Raising a lower bound with T1 and T2 operators, a few at a time: 5 electrons in 5 orbitals of CH₂=N···H···BeH with H1 1.42 Å from N and 1.40 Å from Be

The reacting complex CH₂=N···H···BeH, with H1 1.42 Å from N and 1.40 Å from Be, in a straight line. It lies in the xy plane. Bond lengths in Å: N–C 1.25. We keep 5 electrons in 5 localized ROHF/6-31G* orbitals of the doublet, and freeze the other 16. Filled in the mean field: 1 = σ(N–H1–Be), 2 = πz(N–C). Half filled: 3 = p(N) − sp(Be). Empty: 4 = πz*(N–C), 5 = σ*(H1–Be).

Let a_p and b_p remove an up and a down electron from orbital p, and E_pq = a_p†a_q + b_p†b_q. Then H = Σ h_pq E_pq + ½ Σ (pq|rs) (E_pq E_rs − δ_qr E_ps) is defined by these rounded integrals, with h_pq = h_qp and (pq|rs) = (qp|rs) = (rs|pq). Any others are set to zero. That can drop small repulsion integrals, apart from their mean field, which we add to h. With that and the rounding, this H is only a model of the active space. Energies are in millihartree.
h11 = −1971, h22 = −1944, h33 = −1874, h44 = −1595, h55 = −1114, h13 = −245, h15 = −199, h24 = −256, h35 = 178
(11|11) = 532, (11|22) = 285, (11|33) = 379, (11|44) = 279, (11|55) = 529, (22|22) = 505, (22|33) = 429, (22|44) = 507, (22|55) = 270, (33|33) = 512, (33|44) = 429, (33|55) = 363, (44|44) = 541, (44|55) = 266, (55|55) = 568
(12|12) = 5, (13|13) = 84, (14|14) = 4, (15|15) = 122, (23|23) = 16, (24|24) = 152, (25|25) = 3, (34|34) = 14, (35|35) = 48, (45|45) = 4
(11|13) = −33, (11|15) = 118, (11|24) = 58, (11|35) = −14, (22|13) = 94, (22|15) = 14, (22|24) = 41, (22|35) = −80, (33|13) = 96, (33|15) = 23, (33|24) = 111, (33|35) = −88, (44|13) = 96, (44|15) = 12, (44|24) = 20, (44|35) = −82, (55|13) = −35, (55|15) = 145, (55|24) = 58, (55|35) = −14
(12|14) = 4, (12|23) = 7, (12|25) = −3, (12|34) = 7, (12|45) = −3, (13|15) = −3, (13|24) = 37, (13|35) = −52, (14|23) = 6, (14|25) = −2, (14|34) = 7, (14|45) = −3, (15|24) = 4, (15|35) = −20, (23|25) = −5, (23|34) = 14, (23|45) = −5, (24|35) = −34, (25|34) = −5, (25|45) = 3, (34|45) = −6

E₀ is the lowest energy of this finite-basis H for 5 electrons with total spin 1/2. ⟨H⟩ is linear in the moments γ_pq = ⟨E_pq⟩ and Γ(pq|rs) = ⟨E_pq E_rs⟩ − δ_qr γ_ps, the spin-free one- and two-electron reduced density matrices (RDMs). As H is real, we can take the state to be real, with γ_pq = γ_qp and Γ(pq|rs) = Γ(rs|pq) = Γ(qp|sr). Minimizing ⟨H⟩ over all values of the moments that meet a chosen set of necessary conditions is a semidefinite program, and gives a lower bound (the variational 2-RDM method, or bootstrap).

Our operators are the excitations E_pq, the triplet excitations M_pq = √6 b_p†a_q, the singlet pairs S_pq = b_q a_p + b_p a_q, the triplet pairs T_pq = √6 a_q a_p, the hole pairs S† and T†, and c_p = √2 a_p and c†. The square roots only clear fractions. Averaging a state over all directions of its spin leaves γ and Γ unchanged, so we always do so, for trial states too. Then γ and Γ determine the averages of our operators' products, through ⟨a_p†a_q⟩ = γ_pq/2, ⟨a_p†b_r†b_s a_q⟩ = [2Γ(pq|rs) + Γ(ps|rq)]/6 and ⟨a_p†a_r†a_s a_q⟩ = [Γ(pq|rs) − Γ(ps|rq)]/6, and the same with a and b exchanged.

The N-representability conditions that we impose are:
- Sum rules, two for the number of electrons and one for the total spin: Σ γ_pp = 5, Σ_r Γ(pq|rr) = 4γ_pq and Σ Γ(pq|qp) = −4.
- The square O†O has ⟨O†O⟩ ≥ 0 for every real combination O of the operators in a chosen basis, so that their moment matrix ⟨A†B⟩ is positive semidefinite. It has a block for each type of operator, and the constant 1 counts as type E. Complete blocks give the P (S, T), Q (S†, T†) and G (E, M) conditions.

For a cubic operator O, the three-body terms cancel in the anticommutator {O†, O} = O†O + OO†, which we take as its square. So ⟨{O†, O}⟩ ≥ 0 is one more condition on the same moments (Erdahl). Cubic operators in the basis get blocks of their own, with entries ⟨{A†, B}⟩. The blocks Ec and Ma hold the products E_pq c_r (spin 1/2) and M_pq a_r (spin 3/2), and if complete they give the T2 condition. Sc and Ta hold S_pq c_r (spin 1/2) and T_pq a_r (spin 3/2), and give T1. Not all are independent, as S_pq c_r + S_qr c_p + S_rp c_q = 0. As in the T2′ condition, block Ec can also take linear operators L′ and L″, through ⟨(O + L′)†(O + L′) + (O + L″)(O + L″)†⟩ ≥ 0. We still write this as ⟨{O†, O}⟩, counting L′ and L″ among O's terms and marking them, as in c1′ and c1″.

This H is small enough to diagonalize, so we do that first. To make a trial state, we take the main kets of the exact lowest state, and optimize and round their amplitudes. This trial state, which we don't normalize, gives an upper bound. In its kets, pq creates the singlet pair a_p†b_q† + a_q†b_p†, pp creates a_p†b_p†, and a lone p creates a_p†.
ψ = 200|11 22 3⟩ − 40|11 44 3⟩ − 15|22 55 3⟩ − 14|22 35 1⟩ + 13|11 34 2⟩ − 6|15 22 3⟩ − 5|22 33 1⟩ + 5|24 33 1⟩ + 4|11 22 5⟩ + 4|11 24 3⟩ + 3|11 24 5⟩ − 3|22 55 1⟩ + 3|35 44 1⟩ + 3|44 55 3⟩ − 2|12 33 4⟩ − |11 45 2⟩ + |14 25 3⟩ + |15 44 3⟩ + |22 44 1⟩ − |34 55 2⟩
Its energy is U ≈ −6071.118, and its correlation energy, counted from its first ket, is 50. The orbitals hold 1.98, 1.91, 1.00, 0.09 and 0.02 electrons. By the gap we mean U minus the lower bound, and by a gain or loss a rise or fall of the lower bound. We also use E₀ to judge our progress and decide when to stop.

We start with every linear and quadratic operator in the basis. The bound is then −6077.54.

At each step we look for single operators or small groups that would rule out the current minimizer, and shortlist them, mainly by cheap estimates that use ψ. We try each candidate by solving again, and keep the one that raises the bound most per operator. Those that we show or work through are picked afterwards: the winner, and a sample that favours large gains and violations. Choices are made before rounding, and ties or very near ties are broken arbitrarily. Gains, losses and computed bounds follow from the rounded gaps, so a very small gain or loss shows as zero. Moments, matrix entries, weights and other diagnostics are each rounded from unrounded values, so they can disagree in the last digits, or show as zero when small. Numbers are computed in floating point unless they are called proved. Proved bounds are rounded outwards, and the windows between them come from the printed numbers, as do percentages. By the minimizer we mean the optimal moments, taken near their analytic centre if they aren't unique.

The dual solution is a certificate: it writes ⟨H⟩ as the bound plus nonnegative terms, such as weighted squares. A term's slack is its value in ψ, so the slacks add up to the gap and show where the bound, or ψ, falls short. In a tight certificate, an operator's square can therefore have a large weight only if the operator nearly annihilates ψ. A certificate's split into squares isn't unique, so squares that we quote in different places can come from different splits. If a square averages to −v at the minimizer, forcing it up to zero should raise the bound by about kv²/2, where k is its stiffness. A new operator often gains more than that, since it allows other squares too. One extra solve gives the stiffness of every square: 1/k = gᵀ(∇²Φ)⁻¹g, where g is the gradient of that average with respect to the independent moments, and Φ = −μ Σ log det is the interior-point solver's barrier, summed over the blocks and scalar inequalities, at the central path's point with μ = gap/200.

Step 1. The gap is 6.42. We try 22 candidates, and show 9.
Terms with most slack, taking at most one from each block: the square of E23 − 0.94 E45 − 0.94 E12 − 0.8 E34 + … with weight 15 has 0.9; the square of M15 − 0.41 M11 − 0.13 M13 − 0.13 M35 + … with weight 88 has 0.7.
The off-diagonal moments that lower the minimizer's energy most, relative to ψ, are γ13 = 0.037 (0.026 in ψ; coefficient −490 in ⟨H⟩, counting every term with this moment), Γ(15|15) = −0.172 (−0.148 in ψ; coefficient 122 in ⟨H⟩) and Γ(24|24) = −0.400 (−0.381 in ψ; coefficient 152 in ⟨H⟩).
add | lowest eigenvector of the enlarged matrix | eigenvalue −v | eigenvector's square in ψ | k | kv²/2 | gain
E22c3, E23c2, E43c2 | 0.9 E23c2 + 0.4 E22c3 + 0.08 E43c2 | −0.039 | 0.0089 | 770 | 0.59 | 0.39
E32c4, E34c2, E34c4 | 0.7 E32c4 − 0.7 E34c2 + 0.2 E34c4 | −0.079 | 0.012 | 470 | 1.5 | 1.03
M11a3 | M11a3 | −0.017 | 0.018 | 1100 | 0.16 | 0.20
M53a5 | M53a5 | −0.021 | 0.0085 | 1000 | 0.22 | 0.28
S22c3, S23c4, S34c2 | 0.7 S23c4 − 0.7 S34c2 + 0.09 S22c3 | −0.087 | 0.012 | 380 | 1.4 | 1.13
S23c4 | S23c4 | −0.031 | 0.016 | 410 | 0.20 | 0.21
S23c4, S34c2, S44c3 | 0.7 S23c4 − 0.7 S34c2 − 0.09 S44c3 | −0.087 | 0.012 | 380 | 1.4 | 1.13
S34c2 | S34c2 | −0.014 | 0.025 | 360 | 0.04 | 0.04
T13a5 | T13a5 | −0.025 | 0.0002 | 2200 | 0.69 | 0.89
We keep T13a5, which takes three electrons from σ(N–H1–Be), p(N) − sp(Be) and σ*(H1–Be).

Step 2. The gap is 5.53. We try 22 candidates, and show 6.
Gains from some candidates: E32c2, E32c4, E34c2 and E34c4 → 0.75; M12a4 → 0.00; M22a4 and M32a3 → 0.33; S22c3, S23c4 and S34c2 → 0.51; S22c3, S23c4, S34c2 and S44c3 → 0.78; S23c4 → 0.05.
A larger group can help where its members can't. So when progress is slow, we may also add many of a block's operators at once, and repeatedly drop those that the certificate needs least. Of the groups along the way that are small enough for one step (never over 14) and keep over 15% of the gain that the pruning starts with, we take the one that gains most per operator. Blocks that are hardly violated or lack fewer than four operators are left out. A dash means that the operators added gain too little to be worth pruning, or that pruning left no such group. In block Ec the pruning starts from only 64 of the missing operators.
block | lowest eigenvalue if complete | missing operators | gain from all | group left by pruning | its gain | per operator
Ec | −0.085 | 135 | 5.19 | E22c3, E23c2, E23c4, E43c2, E43c4, E44c3 | 0.81 | 0.14
Ma | −0.042 | 50 | 2.21 | M11a3, M13a5, M22a3, M23a4, M41a4, M42a3, M43a4, M51a3, M53a5 | 0.91 | 0.10
Sc | −0.088 | 50 | 4.30 | S11c3, S11c5, S13c5, S22c3, S23c4, S25c4, S33c2, S33c4, S33c5, S34c2, S35c1, S44c3, S55c3 | 1.57 | 0.12
Ta | −0.013 | 9 | 0.16 | – | – | –
We keep S22c3, S23c4, S34c2 and S44c3.

Step 3. The gap is 4.75. We try 36 candidates, and show 11.
Slack in each block or other part of the certificate, leaving out any that rounds to zero: E 2.65, M 1.15, S 0.60, S† 0.19, T† 0.13, Sc 0.02, Ta 0.01.
Terms with most slack: the square of E13 − 0.87 E55 − 0.84 E35 + 1.27 + … with weight 120 has 1.0; the square of M15 − 0.09 M11 − 0.09 M51 + 0.07 M33 + … with weight 199 has 0.6; the square of S15 + 0.14 S55 − 0.11 S24 − 0.09 S33 + … with weight 251 has 0.34.
(a) The minimizer has Γ(12|23) = −0.037 (−0.023 in ψ; coefficient 14 in ⟨H⟩) and γ44 = 0.090 (0.085 in ψ). For A = S12c4, B = S34c2 and C = S44c3,
⟨{A†, A}⟩ = 4 − 2γ11 − 2γ22 − 2γ44 + 2Γ(11|22) + Γ(11|44) + 2Γ(12|21) + Γ(22|44) = 0.006
⟨{A†, B}⟩ = γ13 − Γ(12|23) − Γ(13|22) − Γ(13|44) − Γ(14|43) = 0.004, ⟨{B†, B}⟩ = 4 − 2γ22 − 2γ33 − 2γ44 + Γ(22|33) + Γ(22|44) + 2Γ(33|44) + 2Γ(34|43) = 0.032
⟨{A†, C}⟩ = −2Γ(13|24) − 2Γ(14|23) = 0.17, ⟨{B†, C}⟩ = 2γ24 + 2Γ(23|34) − 2Γ(24|44) = −0.28, ⟨{C†, C}⟩ = 8 − 4γ33 − 8γ44 + 4Γ(33|44) + 4Γ(44|44) = 3.98
So O = A − 0.7B − 0.1C has ⟨{O†, O}⟩ = −0.017, against 0.014 in ψ.
Adding S12c4 would give the enlarged matrix the lowest eigenvalue −0.017, whose eigenvector's square has stiffness 670, which suggests a gain of 0.10. It gains 0.16.
(b) The minimizer has γ44 = 0.090 (0.085 in ψ) and Γ(23|34) = −0.118 (−0.100 in ψ; coefficient 28 in ⟨H⟩). For A = S23c4, B = S22c5, C = S22c3 and D = S44c3,
⟨{A†, A}⟩ = 4 − 2γ22 − 2γ33 − 2γ44 + 2Γ(22|33) + Γ(22|44) + 2Γ(23|32) + Γ(33|44) = 0.0208
⟨{A†, B}⟩ = 2Γ(23|54) = 0.0346, ⟨{B†, B}⟩ = 8 − 8γ22 − 4γ55 + 4Γ(22|22) + 4Γ(22|55) = 0.36
⟨{A†, C}⟩ = 2γ24 − 2Γ(22|24) + 2Γ(23|34) = −0.226, ⟨{B†, C}⟩ = −4γ35 + 4Γ(22|35) = 0.11, ⟨{C†, C}⟩ = 8 − 8γ22 − 4γ33 + 4Γ(22|22) + 4Γ(22|33) = 3.98
⟨{A†, D}⟩ = 2γ24 − 2Γ(23|34) − 2Γ(24|33) − 2Γ(24|44) = 0.232, ⟨{B†, D}⟩ = 0, ⟨{C†, D}⟩ = 4Γ(24|24) = −1.55, ⟨{D†, D}⟩ = 8 − 4γ33 − 8γ44 + 4Γ(33|44) + 4Γ(44|44) = 3.98
So O = A − 0.1B + 0.04C − 0.04D has ⟨{O†, O}⟩ = −0.0023, against 0.0033 in ψ.
Adding S22c5 would give eigenvalue −0.0030 and stiffness 5400, so we expect 0.02. It gains 0.04.
(c) The minimizer has γ44 = 0.090 (0.085 in ψ) and Γ(23|32) = −0.948 (−0.954 in ψ; coefficient 16 in ⟨H⟩). For A = T23a4,
⟨{A†, A}⟩ = 6 − 3γ22 − 3γ33 − 3γ44 + Γ(22|33) + Γ(22|44) − Γ(23|32) − Γ(24|42) + Γ(33|44) − Γ(34|43) = −0.014
So O = A has ⟨{O†, O}⟩ = −0.014, against 0.0005 in ψ.
Adding T23a4 would give eigenvalue −0.015 and stiffness 2700, so we expect 0.30. It gains 0.29.
Gains from other candidates: E14c2 → 0.06; E41c5 → 0.04; E52c4 → 0.04; M22a3, M23a4 and M43a4 → 0.20; M32a4 → 0.17; M43a4 → 0.02; S14c2 → 0.12; S25c1 → 0.02.
We keep T23a4, which takes three electrons from πz(N–C), p(N) − sp(Be) and πz*(N–C). Since T23a4 takes an electron from the nearly empty πz*(N–C), and its adjoint puts an electron into the nearly full πz(N–C), both nearly annihilate ψ, and its square averages to only 0.0005 there. The new certificate has T23a4 in the square of T23a4 − 0.51 T13a5, with weight 27.

Step 4. The gap is 4.46. We try 48 candidates, and show 8.
(a) The minimizer has Γ(12|23) = −0.046 (−0.023 in ψ; coefficient 14 in ⟨H⟩) and γ44 = 0.093 (0.085 in ψ). For A = S12c4, B = S34c2, C = S23c4 and D = S44c3,
⟨{A†, A}⟩ = 4 − 2γ11 − 2γ22 − 2γ44 + 2Γ(11|22) + Γ(11|44) + 2Γ(12|21) + Γ(22|44) = 0.025
⟨{A†, B}⟩ = γ13 − Γ(12|23) − Γ(13|22) − Γ(13|44) − Γ(14|43) = 0.015, ⟨{B†, B}⟩ = 4 − 2γ22 − 2γ33 − 2γ44 + Γ(22|33) + Γ(22|44) + 2Γ(33|44) + 2Γ(34|43) = 0.026
⟨{A†, C}⟩ = −2γ13 + 2Γ(12|23) + 2Γ(13|22) + Γ(13|44) = −0.012, ⟨{B†, C}⟩ = −2 + γ22 + γ33 + γ44 − Γ(22|33) − Γ(23|32) + Γ(24|42) − Γ(33|44) − Γ(34|43) = −0.014, ⟨{C†, C}⟩ = 4 − 2γ22 − 2γ33 − 2γ44 + 2Γ(22|33) + Γ(22|44) + 2Γ(23|32) + Γ(33|44) = 0.016
⟨{A†, D}⟩ = −2Γ(13|24) − 2Γ(14|23) = 0.20, ⟨{B†, D}⟩ = 2γ24 + 2Γ(23|34) − 2Γ(24|44) = −0.24, ⟨{C†, D}⟩ = 2γ24 − 2Γ(23|34) − 2Γ(24|33) − 2Γ(24|44) = 0.19, ⟨{D†, D}⟩ = 8 − 4γ33 − 8γ44 + 4Γ(33|44) + 4Γ(44|44) = 3.96
So O = A − 0.8B + 0.7C − 0.1D has ⟨{O†, O}⟩ = −0.041, against 0.021 in ψ.
Adding S12c4 would give eigenvalue −0.026 and stiffness 390, so we expect 0.13. It gains 0.12.
(b) The minimizer has Γ(13|44) = −0.014 (0.000 in ψ; coefficient 192 in ⟨H⟩) and γ44 = 0.093 (0.085 in ψ). For A = S14c2, B = S34c2 and C = S44c3,
⟨{A†, A}⟩ = 4 − 2γ11 − 2γ22 − 2γ44 + Γ(11|22) + 2Γ(11|44) + 2Γ(14|41) + Γ(22|44) = 0.003
⟨{A†, B}⟩ = −2γ13 + Γ(13|22) + 2Γ(13|44) + 2Γ(14|43) = −0.019, ⟨{B†, B}⟩ = 4 − 2γ22 − 2γ33 − 2γ44 + Γ(22|33) + Γ(22|44) + 2Γ(33|44) + 2Γ(34|43) = 0.026
⟨{A†, C}⟩ = 2Γ(14|23) = −0.05, ⟨{B†, C}⟩ = 2γ24 + 2Γ(23|34) − 2Γ(24|44) = −0.24, ⟨{C†, C}⟩ = 8 − 4γ33 − 8γ44 + 4Γ(33|44) + 4Γ(44|44) = 3.96
So O = A + 0.8B + 0.06C has ⟨{O†, O}⟩ = −0.026, against 0.012 in ψ.
Adding S14c2 would give eigenvalue −0.026 and stiffness 380, so we expect 0.13. It gains 0.11.
Gains from other candidates: E14c2, E32c2 and E34c2 → 0.09; M12a3, M22a4 and M32a3 → 0.02; M12a4, M22a5 and M32a4 → 0.10; M12a4 and M32a4 → 0.05; S12c4, S14c2 and S22c5 → 0.20; T24a5 → 0.06.
We keep S12c4, which takes three electrons from σ(N–H1–Be), πz(N–C) and πz*(N–C). Since S12c4 takes an electron from the nearly empty πz*(N–C), and its adjoint puts an electron into the nearly full σ(N–H1–Be), both nearly annihilate ψ, and its square averages to only 0.011 there. The new certificate has S12c4 in the square of S34c2 − 0.65 S12c4 − 0.28 S23c4 + 0.09 S44c3 + …, with weight 6.9, and its cross terms with S12c4 supply all of the coefficient 14 of Γ(12|23) in ⟨H⟩.

Step 5. The gap is 4.34. We try 49 candidates, and show 6.
Off the diagonal, the energy is lowered most by γ13 = 0.035 (0.026 in ψ; coefficient −490 in ⟨H⟩), Γ(15|15) = −0.175 (−0.148 in ψ; coefficient 122 in ⟨H⟩), Γ(24|35) = 0.067 (0.034 in ψ; coefficient −68 in ⟨H⟩) and Γ(22|35) = 0.057 (0.045 in ψ; coefficient −160 in ⟨H⟩).
Gains from some candidates: E14c2 → 0.01; M22a5, M32a4 and M52a4 → 0.06; S13c5 → 0.01; S33c1 → 0.08; S44c1 → 0.08; S45c2 → 0.06.
We again add many operators at once and prune them. In block Ec the pruning starts from only 64 of the missing operators.
block | lowest eigenvalue if complete | missing operators | gain from all | group left by pruning | its gain | per operator
Ec | −0.044 | 135 | 4.00 | E11c4, E21c5, E22c4, E32c5, E34c5, E41c5, E42c2, E43c5, E45c1, E54c5, E55c4, c4′ | 0.34 | 0.028
Ma | −0.030 | 50 | 1.24 | M11a3, M13a5, M21a2, M24a5, M31a3, M41a2, M51a3, M51a5, M53a5 | 0.38 | 0.042
Sc | −0.042 | 45 | 3.20 | S11c3, S11c5, S13c5, S15c4, S22c5, S33c4, S33c5, S35c2, S44c1, S44c2, S55c1, S55c3 | 1.47 | 0.12
Ta | −0.016 | 8 | 0.21 | T12a3, T12a4, T12a5, T13a4, T14a5, T23a5, T24a5, T34a5 | 0.21 | 0.026
We keep S11c3, S11c5, S13c5, S15c4, S22c5, S33c4, S33c5, S35c2, S44c1, S44c2, S55c1 and S55c3.

Step 6. The gap is 2.866. We try 42 candidates, and show 8.
Terms with most slack: the square of E24 − 0.64 E35 + 0.37 E13 + 0.78 + … with weight 149 has 0.5; the square of S15c4 − 0.54 S33c4 − 0.36 S35c2 − 0.04 S44c2 with weight 77 has 0.36.
The minimizer has γ44 = 0.094 (0.085 in ψ) and Γ(11|55) = 0.005 (0.010 in ψ). For A = S15c4, B = S33c4, C = S35c2 and D = S11c4,
⟨{A†, A}⟩ = 4 − 2γ11 − 2γ44 − 2γ55 + Γ(11|44) + 2Γ(11|55) + 2Γ(15|51) + Γ(44|55) = 0.00532
⟨{A†, B}⟩ = 4Γ(13|53) = −0.00079, ⟨{B†, B}⟩ = 8 − 8γ33 − 4γ44 + 4Γ(33|33) + 4Γ(33|44) = 0.0225
⟨{A†, C}⟩ = Γ(13|42) = 0.0164, ⟨{B†, C}⟩ = 2Γ(24|53) = −0.0371, ⟨{C†, C}⟩ = 4 − 2γ22 − 2γ33 − 2γ55 + Γ(22|33) + Γ(22|55) + 2Γ(33|55) + 2Γ(35|53) = 0.1039
⟨{A†, D}⟩ = −4γ15 + 4Γ(11|15) + 2Γ(15|44) = 0.0205, ⟨{B†, D}⟩ = 4Γ(13|13) = −0.002, ⟨{C†, D}⟩ = 0, ⟨{D†, D}⟩ = 8 − 8γ11 − 4γ44 + 4Γ(11|11) + 4Γ(11|44) = 0.36
So O = A − 0.5B − 0.3C − 0.06D has ⟨{O†, O}⟩ = −0.0012, against 0.0040 in ψ.
Adding S11c4 would give eigenvalue −0.00092 and stiffness 24000, so we expect 0.010. It gains 0.022.
Other candidates:
add | eigenvector | −v | in ψ | k | kv²/2 | gain
E41c5 | E41c5 | −0.0030 | 0.010 | 1400 | 0.006 | 0.005
S15c3 | 0.7 S13c5 + 0.6 S15c3 − 0.2 S55c1 + 0.1 S23c4 + … | −0.0045 | 0.00068 | 30000 | 0.30 | 0.307
S25c4 | 0.7 S25c4 + 0.5 S34c2 − 0.4 S23c4 − 0.1 S13c5 + … | −0.026 | 0.0069 | 400 | 0.14 | 0.125
S33c2 | 0.7 S33c2 + 0.7 S44c2 + 0.2 S15c4 − 0.1 S35c2 + … | −0.011 | 0.0058 | 830 | 0.050 | 0.046
S45c1 | 0.8 S15c4 + 0.5 S45c1 + 0.1 S44c2 − 0.08 S33c4 + … | −0.0035 | 0.0029 | 4800 | 0.029 | 0.030
S45c2 | 0.6 S45c2 − 0.6 S34c2 + 0.5 S23c4 − 0.1 S44c1 + … | −0.029 | 0.0057 | 350 | 0.15 | 0.113
T24a5 | 0.6 T13a5 − 0.6 T23a4 + 0.6 T24a5 | −0.016 | 0.0041 | 680 | 0.087 | 0.104
We keep S15c3, which takes three electrons from σ(N–H1–Be), p(N) − sp(Be) and σ*(H1–Be).

Step 7. The gap is 2.559. We try 41 candidates, and show 7.
add | eigenvector | −v | in ψ | k | kv²/2 | gain
E41c5 | E41c5 | −0.0016 | 0.010 | 1600 | 0.002 | 0.002
S13c2, S33c2, S34c1 | 0.9 S33c2 + 0.3 S34c1 + 0.2 S44c2 + 0.2 S15c4 + … | −0.036 | 0.011 | 590 | 0.38 | 0.658
S22c1 | 0.7 S34c2 + 0.5 S44c1 − 0.3 S12c4 + 0.09 S22c1 + … | −0.0034 | 0.017 | 2500 | 0.014 | 0.051
S23c1, S33c2, S34c1 | 0.8 S33c2 + 0.4 S34c1 + 0.4 S44c2 + 0.2 S33c4 + … | −0.032 | 0.0090 | 920 | 0.47 | 0.550
S25c4 | 0.7 S25c4 − 0.5 S23c4 + 0.5 S34c2 + 0.2 S15c3 + … | −0.028 | 0.0065 | 440 | 0.17 | 0.120
S45c2 | 0.6 S45c2 − 0.5 S34c2 + 0.5 S23c4 − 0.1 S44c1 + … | −0.027 | 0.0062 | 370 | 0.13 | 0.131
T24a5 | 0.7 T13a5 − 0.5 T23a4 + 0.5 T24a5 | −0.0093 | 0.0032 | 740 | 0.032 | 0.055
We keep S13c2, S33c2 and S34c1. To see why S33c4 and S13c2 go together, note that S33c4|24 33 1⟩ = −2 S13c2|11 22 3⟩. These kets have amplitudes 5 and 200 in ψ, so they cancel in S33c4 + 0.05 S13c2. Its square averages to 0.0078 in ψ, against 0.014 for S33c4 alone. The new certificate has S13c2 in the square of S15c4 − 0.6 S33c4 + 0.47 S33c2 − 0.07 S13c2 + …, with weight 39.

Step 8. The gap is 1.901. We try 36 candidates.
Slack by part: E 0.58, M 0.35, S 0.21, S† 0.04, Sc 0.68, Ta 0.04.
As a check, we then solve for each operator not yet in block Sc, with these gains: S11c2 → 0.016; S11c4 → 0.004; S12c3 → 0.137; S12c5 → 0.031; S13c4 → 0.021; S14c2 → 0.047; S14c3 → 0.021; S14c5 → 0.020; S15c2 → 0.142; S22c1 → 0.004; S22c4 → 0.048; S23c1 → 0.137; S23c5 → 0.086; S24c1 → 0.047; S24c3 → 0.000; S24c5 → 0.025; S25c1 → 0.011; S25c3 → 0.086; S25c4 → 0.082; S33c1 → 0.123; S34c5 → 0.087; S35c1 → 0.000; S35c4 → 0.070; S44c5 → 0.030; S45c1 → 0.020; S45c2 → 0.078; S45c3 → 0.076; S55c2 → 0.002; S55c4 → 0.046.
And for each not yet in block Ta: T12a3 → 0.000; T12a4 → 0.006; T12a5 → 0.000; T13a4 → 0.000; T14a5 → 0.000; T23a5 → 0.000; T24a5 → 0.006; T34a5 → 0.000.
The best of these is also the best of our candidates. We keep S15c2, which takes three electrons from σ(N–H1–Be), πz(N–C) and σ*(H1–Be). The new certificate has S15c2 in the square of S33c2 + 0.83 S15c2 + 0.58 S15c4 + 0.29 S34c1 + …, with weight 22, and its cross terms with S15c2 supply 21 of the coefficient 116 of Γ(11|24) in ⟨H⟩.

Step 9. The gap is 1.759. We try 35 candidates, and show 8.
(a) The minimizer has Γ(22|35) = 0.053 (0.045 in ψ; coefficient −160 in ⟨H⟩) and Γ(23|52) = −0.015 (−0.021 in ψ; coefficient −10 in ⟨H⟩). For A = S23c4, B = S25c4 and C = S22c3,
⟨{A†, A}⟩ = 4 − 2γ22 − 2γ33 − 2γ44 + 2Γ(22|33) + Γ(22|44) + 2Γ(23|32) + Γ(33|44) = 0.021
⟨{A†, B}⟩ = −2γ35 + 2Γ(22|35) + 2Γ(23|52) + Γ(35|44) = 0.026, ⟨{B†, B}⟩ = 4 − 2γ22 − 2γ44 − 2γ55 + Γ(22|44) + 2Γ(22|55) + 2Γ(25|52) + Γ(44|55) = 0.013
⟨{A†, C}⟩ = 2γ24 − 2Γ(22|24) + 2Γ(23|34) = −0.21, ⟨{B†, C}⟩ = 2Γ(25|34) = 0.01, ⟨{C†, C}⟩ = 8 − 8γ22 − 4γ33 + 4Γ(22|22) + 4Γ(22|33) = 3.96
So O = A − 0.9B + 0.06C has ⟨{O†, O}⟩ = −0.027, against 0.012 in ψ.
Adding S25c4 would give eigenvalue −0.024 and stiffness 460, so we expect 0.13. It gains 0.089.
(b) The minimizer has γ24 = −0.015 (−0.020 in ψ; coefficient −512 in ⟨H⟩) and γ44 = 0.090 (0.085 in ψ). For A = S33c4, B = S33c2, C = S34c1 and D = S12c3,
⟨{A†, A}⟩ = 8 − 8γ33 − 4γ44 + 4Γ(33|33) + 4Γ(33|44) = 0.0186
⟨{A†, B}⟩ = −4γ24 + 4Γ(24|33) = −0.01206, ⟨{B†, B}⟩ = 8 − 4γ22 − 8γ33 + 4Γ(22|33) + 4Γ(33|33) = 0.0198
⟨{A†, C}⟩ = 2γ13 − 2Γ(13|33) + 2Γ(14|43) = −0.0026, ⟨{B†, C}⟩ = 2Γ(12|43) = −0.0260, ⟨{C†, C}⟩ = 4 − 2γ11 − 2γ33 − 2γ44 + Γ(11|33) + Γ(11|44) + 2Γ(33|44) + 2Γ(34|43) = 0.118
⟨{A†, D}⟩ = −2Γ(13|24) − 2Γ(14|23) = 0.1495, ⟨{B†, D}⟩ = 2γ13 − 2Γ(12|23) − 2Γ(13|22) − 2Γ(13|33) = −0.058, ⟨{C†, D}⟩ = γ24 − Γ(11|24) − Γ(12|41) − Γ(23|34) − Γ(24|33) = 0.125, ⟨{D†, D}⟩ = 4 − 2γ11 − 2γ22 − 2γ33 + 2Γ(11|22) + Γ(11|33) + 2Γ(12|21) + Γ(22|33) = 1.90
So O = A + 0.7B + 0.2C − 0.07D has ⟨{O†, O}⟩ = −0.0016, against 0.011 in ψ.
Adding S12c3 would give eigenvalue −0.0062 and stiffness 3700, so we expect 0.071. It gains 0.141.
Gains from other candidates: M22a5 and M53a5 → 0.019; S22c4 → 0.039; S23c1 → 0.141; S34c5 → 0.107; S45c2 → 0.093; T24a5 → 0.027.
We keep S12c3, which takes three electrons from σ(N–H1–Be), πz(N–C) and p(N) − sp(Be). The new certificate has S12c3 in the square of S33c2 + 0.63 S15c2 + 0.48 S33c4 − 0.07 S12c3 + …, with weight 22, and its cross terms with S12c3 supply 6.0 of the coefficient 14 of Γ(12|23) in ⟨H⟩.

Step 10. The gap is 1.618. We try 32 candidates, and show 13.
(a) The minimizer has γ44 = 0.089 (0.085 in ψ) and γ13 = 0.034 (0.026 in ψ; coefficient −490 in ⟨H⟩). For A = T23a4 and B = T12a4,
⟨{A†, A}⟩ = 6 − 3γ22 − 3γ33 − 3γ44 + Γ(22|33) + Γ(22|44) − Γ(23|32) − Γ(24|42) + Γ(33|44) − Γ(34|43) = 0
⟨{A†, B}⟩ = 3γ13 + Γ(12|23) − Γ(13|22) − Γ(13|44) + Γ(14|43) = 0.0026, ⟨{B†, B}⟩ = 6 − 3γ11 − 3γ22 − 3γ44 + Γ(11|22) + Γ(11|44) − Γ(12|21) − Γ(14|41) + Γ(22|44) − Γ(24|42) = 0.018
So O = A − 0.1B has ⟨{O†, O}⟩ = −0.00034, against 0.00023 in ψ.
Adding T12a4 would give eigenvalue −0.00063 and stiffness 35000, so we expect 0.007. It gains 0.015.
(b) The minimizer has γ44 = 0.089 (0.085 in ψ). For A = S44c2, B = S15c2, C = S33c2 and D = S13c4,
⟨{A†, A}⟩ = 8 − 4γ22 − 8γ44 + 4Γ(22|44) + 4Γ(44|44) = 0.0018
⟨{A†, B}⟩ = 4Γ(14|54) = −0.0003, ⟨{B†, B}⟩ = 4 − 2γ11 − 2γ22 − 2γ55 + Γ(11|22) + 2Γ(11|55) + 2Γ(15|51) + Γ(22|55) = 0.0053
⟨{A†, C}⟩ = 4Γ(34|34) = −0.0031, ⟨{B†, C}⟩ = 4Γ(13|53) = −0.0011, ⟨{C†, C}⟩ = 8 − 4γ22 − 8γ33 + 4Γ(22|33) + 4Γ(33|33) = 0.0202
⟨{A†, D}⟩ = −2Γ(12|34) − 2Γ(14|32) = 0.0062, ⟨{B†, D}⟩ = Γ(24|53) = −0.0175, ⟨{C†, D}⟩ = 2Γ(13|42) = 0.0332, ⟨{D†, D}⟩ = 4 − 2γ11 − 2γ33 − 2γ44 + 2Γ(11|33) + Γ(11|44) + 2Γ(13|31) + Γ(33|44) = 0.111
So O = A − 0.7B + 0.6C − 0.3D has ⟨{O†, O}⟩ = −0.0037, against 0.0027 in ψ.
Adding S13c4 would give eigenvalue −0.0039 and stiffness 5600, so we expect 0.043. It gains 0.092.
(c) The minimizer has Γ(23|52) = −0.016 (−0.021 in ψ; coefficient −10 in ⟨H⟩) and Γ(22|35) = 0.054 (0.045 in ψ; coefficient −160 in ⟨H⟩). For A = M53a5 and B = M22a5,
⟨{A†, A}⟩ = 3γ55 − Γ(33|55) − 2Γ(35|53) − 3Γ(55|55) = 0.005
⟨{A†, B}⟩ = −Γ(22|35) − 2Γ(23|52) = −0.022, ⟨{B†, B}⟩ = 3γ22 − 3Γ(22|22) − Γ(22|55) − 2Γ(25|52) = 0.026
So O = A + 0.6B has ⟨{O†, O}⟩ = −0.012, against 0.015 in ψ.
Adding M22a5 and M53a5 would give eigenvalue −0.010 and stiffness 420, so we expect 0.021. They gain 0.015, though neither helps alone.
Gains from other candidates: S13c4, S23c5 and S34c5 → 0.248; S14c2 → 0.019; S14c3 → 0.092; S22c1 → 0.021; S23c5 → 0.059; S25c3 and S34c5 → 0.153; S25c4 → 0.063; S45c1 → 0.022; S45c2 → 0.052; S55c4 → 0.070.
We keep S13c4, which takes three electrons from σ(N–H1–Be), p(N) − sp(Be) and πz*(N–C).

Step 11. The gap is 1.526. We try 30 candidates, and show 11.
(a) The minimizer has Γ(23|52) = −0.013 (−0.021 in ψ; coefficient −10 in ⟨H⟩) and γ44 = 0.089 (0.085 in ψ). For A = S23c4, B = S45c2, C = S22c3 and D = S22c5,
⟨{A†, A}⟩ = 4 − 2γ22 − 2γ33 − 2γ44 + 2Γ(22|33) + Γ(22|44) + 2Γ(23|32) + Γ(33|44) = 0.0190
⟨{A†, B}⟩ = γ35 − Γ(22|35) − Γ(23|52) − Γ(34|45) − Γ(35|44) = −0.0057, ⟨{B†, B}⟩ = 4 − 2γ22 − 2γ44 − 2γ55 + Γ(22|44) + Γ(22|55) + 2Γ(44|55) + 2Γ(45|54) = 0.0110
⟨{A†, C}⟩ = 2γ24 − 2Γ(22|24) + 2Γ(23|34) = −0.196, ⟨{B†, C}⟩ = −2Γ(24|35) − 2Γ(25|34) = −0.124, ⟨{C†, C}⟩ = 8 − 8γ22 − 4γ33 + 4Γ(22|22) + 4Γ(22|33) = 3.96
⟨{A†, D}⟩ = 2Γ(23|54) = 0.029, ⟨{B†, D}⟩ = 2γ24 − 2Γ(22|24) − 2Γ(24|55) − 2Γ(25|54) = 0.005, ⟨{C†, D}⟩ = −4γ35 + 4Γ(22|35) = 0.09, ⟨{D†, D}⟩ = 8 − 8γ22 − 4γ55 + 4Γ(22|22) + 4Γ(22|55) = 0.36
So O = A + B + 0.1C − 0.1D has ⟨{O†, O}⟩ = −0.011, against 0.017 in ψ.
Adding S45c2 would give eigenvalue −0.0090 and stiffness 990, so we expect 0.040. It gains 0.096.
(b) The minimizer has Γ(23|52) = −0.013 (−0.021 in ψ; coefficient −10 in ⟨H⟩). For A = M53a5 and B = M22a5,
⟨{A†, A}⟩ = 3γ55 − Γ(33|55) − 2Γ(35|53) − 3Γ(55|55) = 0.004
⟨{A†, B}⟩ = −Γ(22|35) − 2Γ(23|52) = −0.019, ⟨{B†, B}⟩ = 3γ22 − 3Γ(22|22) − Γ(22|55) − 2Γ(25|52) = 0.029
So O = A + 0.5B has ⟨{O†, O}⟩ = −0.0078, against 0.012 in ψ.
Adding M22a5 and M53a5 would give eigenvalue −0.0059 and stiffness 730, so we expect 0.013. They gain 0.012, though neither helps alone.
Gains from other candidates: S11c4 → 0.019; S22c1 → 0.017; S23c5 → 0.087; S25c1 → 0.022; S25c3 → 0.087; S25c3 and S34c5 → 0.156; S25c4 → 0.083; S34c5 → 0.057; T24a5 → 0.034.
We keep S45c2, which takes three electrons from πz(N–C), πz*(N–C) and σ*(H1–Be).

Step 12. The gap is 1.430. We try 30 candidates, and show 7.
Terms with most slack: the square of E24 − 0.26 E35 + 0.25 E13 + 0.64 + … with weight 223 has 0.31; the square of S15c2 − 0.64 S33c4 − 0.55 S33c2 + 0.28 S13c4 + … with weight 45 has 0.19; the square of M15 − 0.1 M13 − 0.08 M51 + 0.07 M55 + … with weight 165 has 0.17.
(a) The minimizer has Γ(25|34) = 0.014 (−0.010 in ψ; coefficient −10 in ⟨H⟩) and Γ(24|35) = 0.052 (0.034 in ψ; coefficient −68 in ⟨H⟩). For A = S33c2, B = S13c4, C = S13c2 and D = S45c3,
⟨{A†, A}⟩ = 8 − 4γ22 − 8γ33 + 4Γ(22|33) + 4Γ(33|33) = 0.0202
⟨{A†, B}⟩ = 2Γ(13|42) = 0.0310, ⟨{B†, B}⟩ = 4 − 2γ11 − 2γ33 − 2γ44 + 2Γ(11|33) + Γ(11|44) + 2Γ(13|31) + Γ(33|44) = 0.111
⟨{A†, C}⟩ = −4γ13 + 2Γ(13|22) + 4Γ(13|33) = 0.1130, ⟨{B†, C}⟩ = −2γ24 + Γ(11|24) + Γ(24|33) = −0.017, ⟨{C†, C}⟩ = 4 − 2γ11 − 2γ22 − 2γ33 + Γ(11|22) + 2Γ(11|33) + 2Γ(13|31) + Γ(22|33) = 1.91
⟨{A†, D}⟩ = −2Γ(24|35) − 2Γ(25|34) = −0.1321, ⟨{B†, D}⟩ = γ15 − Γ(13|35) − Γ(14|45) − Γ(15|33) − Γ(15|44) = −0.100, ⟨{C†, D}⟩ = −Γ(14|25) − Γ(15|24) = −0.01, ⟨{D†, D}⟩ = 4 − 2γ33 − 2γ44 − 2γ55 + Γ(33|44) + Γ(33|55) + 2Γ(44|55) + 2Γ(45|54) = 1.90
So O = A − 0.2B − 0.06C + 0.06D has ⟨{O†, O}⟩ = −0.0014, against 0.0066 in ψ.
Adding S45c3 would give eigenvalue −0.0039 and stiffness 8300, so we expect 0.063. It gains 0.083.
(b) The minimizer has γ44 = 0.0885 (0.0851 in ψ) and Γ(34|45) = −0.006 (−0.002 in ψ; coefficient −12 in ⟨H⟩). For A = T23a4 and B = T24a5,
⟨{A†, A}⟩ = 6 − 3γ22 − 3γ33 − 3γ44 + Γ(22|33) + Γ(22|44) − Γ(23|32) − Γ(24|42) + Γ(33|44) − Γ(34|43) = 0
⟨{A†, B}⟩ = 3γ35 − Γ(22|35) + Γ(23|52) + Γ(34|45) − Γ(35|44) = −0.0080, ⟨{B†, B}⟩ = 6 − 3γ22 − 3γ44 − 3γ55 + Γ(22|44) + Γ(22|55) − Γ(24|42) − Γ(25|52) + Γ(44|55) − Γ(45|54) = 0.012
So O = A + 0.5B has ⟨{O†, O}⟩ = −0.0050, against 0.0025 in ψ.
Adding T24a5 would give eigenvalue −0.0042 and stiffness 3700, so we expect 0.033. It gains 0.052.
Gains from other candidates: S14c2 → 0.045; S23c5 → 0.022; S23c5 and S34c5 → 0.076; S33c1 → 0.039; T12a4 → 0.008.
We keep S45c3, which takes three electrons from p(N) − sp(Be), πz*(N–C) and σ*(H1–Be).

Step 13. The gap is 1.347. We try 31 candidates, and show 6.
Gains from some candidates: M13a5, M44a5 and M53a5 → 0.001; S14c2 → 0.037; S22c4 → 0.033; S25c4 → 0.006; S33c1 → 0.015; S55c4 → 0.037.
We again add many operators at once and prune them. In block Ec the pruning starts from only 64 of the missing operators.
block | lowest eigenvalue if complete | missing operators | gain from all | group left by pruning | its gain | per operator
Ec | −0.0064 | 135 | 1.012 | E11c3, E22c1, E22c3, E31c3, E42c3, E43c2, E44c1, E44c3, E51c1, E53c5, c3′, c5′ | 0.112 | 0.0093
Ma | −0.0047 | 50 | 0.157 | M13a5, M24a5, M31a5, M33a5, M44a5, M51a3, M53a5 | 0.078 | 0.011
Sc | −0.0051 | 24 | 0.203 | S24c1, S55c4 | 0.076 | 0.038
Ta | −0.0021 | 8 | 0.037 | – | – | –
We keep S24c1 and S55c4.

In tables, O combines the new operators, and perhaps some already in the basis, so that its square has a negative average at the minimizer.

Steps 14 and 15, showing only what we keep:
step | gap | add | O | ⟨{O†, O}⟩ | in ψ | gain
14 | 1.271 | S22c4 | S44c2 + 0.9 S22c4 − 0.5 S33c4 − 0.1 S13c4 − 0.1 S35c2 | −0.0019 | 0.0010 | 0.029
15 | 1.242 | S22c1 | (no short one found with round coefficients and a sizeable violation) | – | – | 0.017

At steps 14 and 15 we also tried adding many operators at once and pruning them, but got no better small group. With 32 operators added, the bound is −6072.343 and the gap is 1.225. We stop here, after trying two more steps and undoing them, because they gain little per operator. The first one's best candidate, S23c5, would gain only 0.016. Adding many operators at once and pruning them gives no better small group.

To judge what completing one block would gain, we can add up kv²/2 over the negative eigenvectors that it would have at the last minimizer:
block | lowest eigenvalue | Σ kv²/2 | gain
Ec | −0.0066 | 0.28 | 0.891
Ma | −0.0054 | 0.044 | 0.131
Sc | −0.0036 | 0.030 | 0.081
Ta | −0.0015 | 0.014 | 0.023
Completing every cubic block would leave a gap of 0.333.

The sum-of-squares certificate for the conditions that we chose, rounded to rational numbers and verified in exact arithmetic, proves E₀ ≥ −6072.344. These are some of its main squares:
weight | operator | slack
236 | E24 − 0.23 E35 + 0.22 E13 + 0.55 + … | 0.29
158 | M15 − 0.08 M13 − 0.07 M51 + 0.07 M55 + … | 0.14
148 | S13c5 + 0.43 S15c3 − 0.3 S34c2 + 0.24 S23c4 + … | 0.06
47 | S15c2 − 0.74 S33c4 + 0.54 S15c4 − 0.34 S44c2 + … | 0.14
32 | S33c2 − 0.35 S22c4 + 0.33 S15c4 + 0.17 S34c1 + … | 0.12
11 | S23c4 − 0.57 S15c3 + 0.53 S45c2 − 0.31 S33c5 + … | 0.02
Note that M15|22 55 3⟩ = −M51|11 22 3⟩. These kets have amplitudes −15 and 200 in ψ, so they cancel in M15 − 0.075 M51. Its square averages to 0.015 in ψ, against 0.048 for M15 alone.

With the trial state, we have proved −6072.344 ≤ E₀ ≤ −6071.118, a window of 1.226, or 2.5% of ψ's correlation energy. Our earlier diagonalization gave E₀ ≈ −6071.257, so the lower bound is off by 1.087 and the upper by 0.139.